Three lower bounds compared for a quadratic-plus-quartic potential in three dimensions

(a) A particle in three dimensions has H = −∇² + V with V = r⁴ − r²/2 (ħ²/2m = 1). E₀ is its lowest energy. Bound E₀ by a solvable potential, by a factorization and by Temple's inequality.
(b) E₀ is its lowest energy with angular momentum ℓ = 1. The rest is as in (a).

Bounds are rounded outwards (lower ones down, upper ones up), and energy variances are rounded up. Gaps, percentages and ratios of misses come from the rounded numbers as printed.

(a) The ground state has no node, so work among radial states. Here ∇²ψ = ψ″ + 2ψ′/r, with weight r².

The harmonic potential V₀ = 9r²/4 has levels eₙ = (3/2)(4n + 3). Since
  V − V₀ + 121/64 = r⁴ − 11r²/4 + 121/64 = (r² − 11/8)² ≥ 0
min–max gives E₀ ≥ 9/2 − 121/64 = 167/64.

For real W(r), integrating ‖ψ′ + Wψ‖² by parts gives H = A†A + U, with A = d/dr + W and U = V + div W − W², where div W = W′ + 2W/r (it is enough to treat ψ that vanish near r = 0). As A†A ≥ 0, E₀ ≥ inf U, and a number lies under U if the difference can be written with no negative term. With W = kr² + br + a, U = (1 − k²)r⁴ − 2bkr³ − (2ak + b² + 1/2)r² + (4k − 2ab)r + 3b − a² + 2a/r, and inf U is largest near a = 0.186, b = 0.496 and k = 0.749. For W = 29r²/40 + 21r/40 + 7/40,
  div W = 29r/10 + 63/40 + 7/(20r) and W² = 841r⁴/1600 + 609r³/800 + 847r²/1600 + 147r/800 + 49/1600
  U = 759r⁴/1600 − 609r³/800 − 1647r²/1600 + 2173r/800 + 2471/1600 + 7/(20r)
  r(U − 327/100) = 759r⁵/1600 − 609r⁴/800 − 1647r³/1600 + 2173r²/800 − 2761r/1600 + 7/20 = (r − 1/2)²[(759/1600)r(r − 4/3)² + (313/320)(r − 7/6)² + 79r/19200 + 71/11520] + (1/64)(r − 1)² + 47r/25600 ≥ 0
so E₀ ≥ 327/100 = 3.27.

Let E₁ be the next level in this sector. The harmonic potential V₀ = 4r² has levels eₙ = 2(4n + 3). Since
  V − V₀ + 41/8 = r⁴ − 9r²/2 + 41/8 = (r² − 9/4)² + 1/16 ≥ 0
min–max gives E₁ ≥ 14 − 41/8 = 71/8. If E₁ ≥ ρ, then (H − E₀)(H − ρ) ≥ 0, so a state of mean energy η < ρ and variance σ² gives Temple's bounds η − σ²/(ρ − η) ≤ E₀ ≤ η.

For ψ = φ = e^(−5r²/6), (H − 5)ψ = (r⁴ − 59r²/18)φ. Averaging over the normalized φ², ⟨rⁿ⁺²⟩/⟨rⁿ⟩ = 3(n + 3)/10, so ⟨r²⟩ = 9/10, ⟨r⁴⟩ = 27/20, ⟨r⁶⟩ = 567/200 and ⟨r⁸⟩ = 15309/2000. Then
  (ψ, (H − 5)ψ) = ⟨r⁴ − 59r²/18⟩ = 27/20 − 59/20 = −8/5
  ‖(H − 5)ψ‖² = ⟨r⁸ − 59r⁶/9 + 3481r⁴/324⟩ = 15309/2000 − 3717/200 + 3481/240 = 10721/3000
so η = 5 − 8/5 = 17/5 and σ² = 10721/3000 − (8/5)² = 3041/3000. Thus E₀ ≥ 17/5 − (3041/3000)/(71/8 − 17/5) = 52804/16425 > 3.214.

So 3.270 ≤ E₀ ≤ 3.400, a gap of 3.8% of the zero-point energy (3.40). Numerically (uncertified) E₀ ≈ 3.3338. On the same scale the lower bounds 2.609, 3.270 and 3.214 miss it by 21%, 1.9% and 3.5%, and the upper by 1.9%. Here the factorization comes 0.1198/0.0638 ≈ 1.9 times closer than Temple's inequality.

(b) Writing ψ = rYf(r), with Y a spherical harmonic, makes f a radial function in 5 dimensions, with ∇²f = f″ + 4f′/r and weight r⁴.

The harmonic potential V₀ = 9r²/4 has levels eₙ = (3/2)(4n + 5). Since
  V − V₀ + 121/64 = r⁴ − 11r²/4 + 121/64 = (r² − 11/8)² ≥ 0
min–max gives E₀ ≥ 15/2 − 121/64 = 359/64.

For real W(r), integrating ‖f′ + Wf‖² by parts gives H = A†A + U, with A = d/dr + W and U = V + div W − W², where div W = W′ + 4W/r (it is enough to treat f that vanish near r = 0). With W = br² + a, U = (1 − b²)r⁴ − (2ab + 1/2)r² + 6br − a² + 4a/r, and inf U is largest near a = 0.651 and b = 0.972. For W = 29r²/30 + 2/3,
  div W = 29r/5 + 8/(3r) and W² = 841r⁴/900 + 58r²/45 + 4/9
  U = 59r⁴/900 − 161r²/90 + 29r/5 − 4/9 + 8/(3r)
  r(U − 94/15) = 59r⁵/900 − 161r³/90 + 29r²/5 − 302r/45 + 8/3 = (r − 1)²[(59/900)r(r − 2)² + (59/150)(r − 19/8)² + r/72 + 91/5760] + (1/4)(r − 13/10)² + 7/720 ≥ 0
so E₀ ≥ 94/15 > 6.266.

The harmonic potential V₀ = 4r² has levels eₙ = 2(4n + 5). Since
  V − V₀ + 41/8 = r⁴ − 9r²/2 + 41/8 = (r² − 9/4)² + 1/16 ≥ 0
min–max gives E₁ ≥ 18 − 41/8 = 103/8.

For f = (1 + r²)φ with φ = e^(−5r²/4), (H − 6)f = (r⁶ − 23r⁴/4 + 39r²/4 − 7/2)φ. Averaging over the normalized φ², ⟨rⁿ⁺²⟩/⟨rⁿ⟩ = (n + 5)/5, so ⟨r²⟩ = 1, ⟨r⁴⟩ = 7/5, ⟨r⁶⟩ = 63/25, ⟨r⁸⟩ = 693/125, ⟨r¹⁰⟩ = 9009/625 and ⟨r¹²⟩ = 27027/625. Then
  ‖f‖² = ⟨r⁴ + 2r² + 1⟩ = 7/5 + 2 + 1 = 22/5
  (f, (H − 6)f) = ⟨r⁸ − 19r⁶/4 + 4r⁴ + 25r²/4 − 7/2⟩ = 693/125 − 1197/100 + 28/5 + 25/4 − 7/2 = 481/250
  ‖(H − 6)f‖² = ⟨r¹² − 23r¹⁰/2 + 841r⁸/16 − 953r⁶/8 + 2165r⁴/16 − 273r²/4 + 49/4⟩ = 27027/625 − 207207/1250 + 582813/2000 − 60039/200 + 3031/16 − 273/4 + 49/4 = 10633/5000
so η = 6 + (481/250)/(22/5) = 7081/1100 and σ² = (10633/5000)/(22/5) − (481/1100)² < 0.293. Thus E₀ ≥ 7081/1100 − 0.293/(103/8 − 7081/1100) > 6.391.

So 6.391 ≤ E₀ ≤ 6.438, a gap of 0.72% of the height above the bottom of the well (6.49). Numerically (uncertified) E₀ ≈ 6.4246. On the same scale the lower bounds 5.609, 6.266 and 6.391 miss it by 13%, 2.4% and 0.52%, and the upper by 0.21%. Here Temple's inequality comes 0.1586/0.0336 ≈ 4.7 times closer than the factorization.